Finite-size gap criteria for a 6-state chain with a matrix-product ground state

On an infinite chain with the states |0⟩, |1⟩, |2⟩, |3⟩, |4⟩, |5⟩, Ω has amplitudes ⋯A(s₁)A(s₂)⋯, where
A(0) = [[0,0,1], [0,0,0], [0,0,0]]
A(1) = [[0,0,0], [1,0,0], [0,−1,0]]
A(2) = [[0,0,0], [1,0,0], [0,1,0]]
A(3) = [[0,0,0], [0,0,0], [1,0,0]]
A(4) = [[0,1,0], [0,0,1], [0,0,0]]
A(5) = [[1,0,0], [0,1,0], [0,0,1]]
In H = Σhᵢ, each h projects 2 adjacent sites on the kernel of their density matrix in Ω. Bound the bulk gap Δ.

All bounds are rounded outwards (lower ones down, upper ones up). The percentage width comes from the printed bounds, as does the percentage after “at least”, which is rounded down.

The entries of A(s₁)A(s₂) give the 2-site states that occur in Ω:
(1,1): |03⟩ + |41⟩ + |42⟩ + |55⟩
(1,2): −|01⟩ + |02⟩ + |45⟩ + |54⟩
(1,3): |05⟩ + |44⟩ + |50⟩
(2,1): |15⟩ + |25⟩ + |43⟩ + |51⟩ + |52⟩
(2,2): |14⟩ + |24⟩ − |41⟩ + |42⟩ + |55⟩
(2,3): |10⟩ + |20⟩ + |45⟩ + |54⟩
(3,1): −|11⟩ − |12⟩ + |21⟩ + |22⟩ + |35⟩ + |53⟩
(3,2): −|15⟩ + |25⟩ + |34⟩ − |51⟩ + |52⟩
(3,3): −|14⟩ + |24⟩ + |30⟩ + |55⟩
They span 9 of 36 dimensions. Products of length 2 span all 3×3 matrices and 3 sites have exactly 9 zero-energy states. So on any longer stretch those differ only by their end indices, and Ω is the infinite chain's only one. The range of h is the orthogonal complement, spanned by these orthogonal vectors (squared norms in brackets):
φ₁ = |00⟩ (1); φ₂ = |04⟩ (1); φ₃ = |13⟩ (1); φ₄ = |23⟩ (1); φ₅ = |31⟩ (1); φ₆ = |32⟩ (1); φ₇ = |33⟩ (1); φ₈ = |40⟩ (1)
φ₉ = |01⟩ + |02⟩ (2); φ₁₀ = |10⟩ − |20⟩ (2); φ₁₁ = |45⟩ − |54⟩ (2); φ₁₂ = |01⟩ − |02⟩ − |10⟩ − |20⟩ + |45⟩ + |54⟩ (6)
φ₁₃ = |03⟩ + |24⟩ − |55⟩ (3); φ₁₄ = |03⟩ − |24⟩ + |30⟩ − |41⟩ (4); φ₁₅ = |03⟩ − |14⟩ − 2|30⟩ − |41⟩ − |42⟩ + |55⟩ (9); φ₁₆ = 5|03⟩ + 16|14⟩ + 3|24⟩ + 5|30⟩ + 7|41⟩ − 20|42⟩ + 8|55⟩ (828)
φ₁₇ = |05⟩ − |44⟩ (2); φ₁₈ = |05⟩ + |44⟩ − 2|50⟩ (6)
φ₁₉ = |11⟩ − |12⟩ (2); φ₂₀ = |21⟩ − |22⟩ (2); φ₂₁ = |35⟩ − |53⟩ (2); φ₂₂ = |11⟩ + |12⟩ + |21⟩ + |22⟩ (4); φ₂₃ = |11⟩ + |12⟩ − |21⟩ − |22⟩ + 2|35⟩ + 2|53⟩ (12)
φ₂₄ = |15⟩ − |51⟩ (2); φ₂₅ = |25⟩ − |52⟩ (2); φ₂₆ = |15⟩ + 2|34⟩ − 2|43⟩ + |51⟩ (10); φ₂₇ = |25⟩ − 2|34⟩ − 2|43⟩ + |52⟩ (10)

H² is H plus anticommutators, and only those of overlapping terms can be negative. Projectors obey {h₁,h₂} ≥ −c(h₁ + h₂), where c² is the largest eigenvalue x < 1 of h₁h₂. Its distinct blocks with such an x above 0, with the inner products of the unnormalized vectors:
On the 13 states connected to |001⟩ h₁ and h₂ have ranks 10 and 10; (x − 1)⁷(81x² − 27x + 1) = 0; x = (3 + √5)/18
On the 21 states connected to |003⟩ h₁ and h₂ have ranks 15 and 15; (x − 1)¹⁰(385641x⁴ − 221130x³ + 41031x² − 2674x + 49) = 0; x = 0.256
φ₁|5⟩, φ₂|4⟩, φ₁₇|0⟩, φ₁₈|0⟩ against |5⟩φ₁, |4⟩φ₈, |0⟩φ₁₇, |0⟩φ₁₈: [[0,0,1,1], [0,0,−1,1], [0,−1,0,−2], [−2,1,0,−2]]; (9x − 1)(x − 1)³ = 0; x = 1/9
On the 34 states connected to |011⟩ h₁ and h₂ have ranks 23 and 23; x = 0.284
On the 36 states connected to |013⟩ h₁ and h₂ have ranks 25 and 25; x = 0.495
On the 27 states connected to |015⟩ h₁ and h₂ have ranks 18 and 18; x = 0.368
On the 30 states connected to |033⟩ h₁ and h₂ have ranks 22 and 22; x = 0.260
On the 23 states connected to |111⟩ h₁ and h₂ have ranks 19 and 19; (15x − 1)²(x − 1)¹⁵(225x² − 39x + 1) = 0; x = (13 + √69)/150
On the 11 states connected to |113⟩ h₁ and h₂ have ranks 10 and 10; (36x − 1)(x − 1)⁹ = 0; x = 1/36
So c ≤ 0.704: H² ≥ (1 − 2c)H has coefficient −0.408 and fails.

Finite-size criteria. Let εₘ be the least nonzero level of m consecutive terms. Here ε₃ ≥ 0.2662, so for weights wⱼ the translates of (Σwⱼhⱼ)² sum to at least ε₃(Σwⱼ)²H/3, by Cauchy–Schwarz. That sum counts the products of terms n apart with weight qₙ = Σwⱼwⱼ₊ₙ. Compared with q₁H², it lacks only products of commuting terms, which are ≥ 0, and h² = h bounds its excess.
Knabe's flat weights: w = (1, 1, 1), q = (3, 2, 1), so 2H² + H ≥ (3²/3)·0.2662H, which is empty unless ε₃ > 1/3.
Gosset and Mozgunov's j(m + 1 − j): w = (3, 4, 3), q = (34, 24, 9), so 24H² + 10H ≥ (10²/3)·0.2662H, which is empty unless ε₃ > 3/10.

The transfer map E(X) = ΣA(s)XA(s)ᵀ is [[1,1,1], [2,1,1], [1,2,1]] on X₁₁,X₂₂,X₃₃, [[1,1], [0,1]] on X₁₂,X₂₃ (likewise transposed) and 1 on X₁₃ (likewise transposed). From (x − 1)⁶(x³ − 3x² − 2x − 1) = 0 its top eigenvalue is λ = 3.627, with left eigenvector L = diag(1, 0.9438, 0.7398) and right R = diag(1, 1.276, 1.352). The next in modulus is 1, so the correlation length is 0.776.

Upper bound. Superpose, with phases zˣ = e^(ikx), the states in which site x has B in place of A, where B(0) = 0, B(1) = 0, B(2) = 2e₃₁, B(3) = 0, B(4) = e₁₁ + e₃₃, B(5) = e₂₁ + e₃₂ in matrix units eᵢⱼ. A term of H feels only the copies with B under it, and each φ with N ≠ 0 contributes (from unrounded λ, L and R, here and below):
φ | N = ⟨φ|BA + zAB⟩ | tr(N†LNR)/‖φ‖²
φ₂ | ze₁₃ | 1.35168
φ₈ | e₁₃ | 1.35168
φ₉ | 2ze₁₁ | 2.00000
φ₁₀ | −2e₃₃ | 2.00000
φ₁₁ | e₁₁ + (−1+z)e₂₂ − ze₃₃ | 2.20395 − 1.20395 cos k
φ₁₂ | e₁₁ + (1+z)e₂₂ + ze₃₃ | 0.734652 + 0.401318 cos k
φ₁₃ | −e₂₁ + (1−z)e₃₂ | 0.943773 − 0.629182 cos k
φ₁₄ | −ze₂₁ − e₃₂ | 0.471887
φ₁₅ | (1−2z)e₂₁ + (1+z)e₃₂ | 0.734046 − 0.209727 cos k
φ₁₆ | (8−13z)e₂₁ + (−13+8z)e₃₂ | 0.531157 − 0.474166 cos k
φ₁₇ | (−1+z)e₁₂ − ze₂₃ | 1.91352 − 1.27568 cos k
φ₁₈ | (1+z)e₁₂ + (−2+z)e₂₃ | 1.48830 − 0.425227 cos k
φ₂₄ | (−1−z)e₃₁ | 0.739818 + 0.739818 cos k
φ₂₅ | (1−z)e₃₁ | 0.739818 − 0.739818 cos k
φ₂₆ | (−1+z)e₃₁ | 0.147964 − 0.147964 cos k
φ₂₇ | (1+z)e₃₁ | 0.147964 + 0.147964 cos k
The sum 17.500 − 3.8166 cos k, over λ²tr(LR) = 42.157, is the energy per site: 0.3246 at k = 0. Copies 0,1,2,3 sites apart overlap by 0.589, 0.162, 0.148, 0.0695, and the Fourier sum of all overlaps is the squared norm per site, 1.433. So Δ ≤ 0.227. The single mode Σₓe^(ikx)(Oₓ − ⟨O⟩)Ω with O = |5⟩⟨2| and k = 0 gives 0.717. Optimizing B on 1, 2 sites (45, 270 parameters, 0.2 s) gives Δ ≤ 0.227, 0.214 at k = 0.

The lower bounds from each length follow, but no length makes a finite-size criterion positive. A semidefinite program also finds a γ for which H² − γH splits into positive m-term pieces and positive distant products, so Δ ≥ γ.
m | largest matrix | εₘ ≥ | unknowns in the program | γ | seconds
2 | 36 | 0.2961 | 56 | fails (≈ −0.092) | 0.2
3 | 184 | 0.2662 | 2525 | 0.189 | 9.6

So 0.189 ≤ Δ ≤ 0.214, a width of 12% of the upper bound. The level ε₃ exceeds Δ by at least 24%.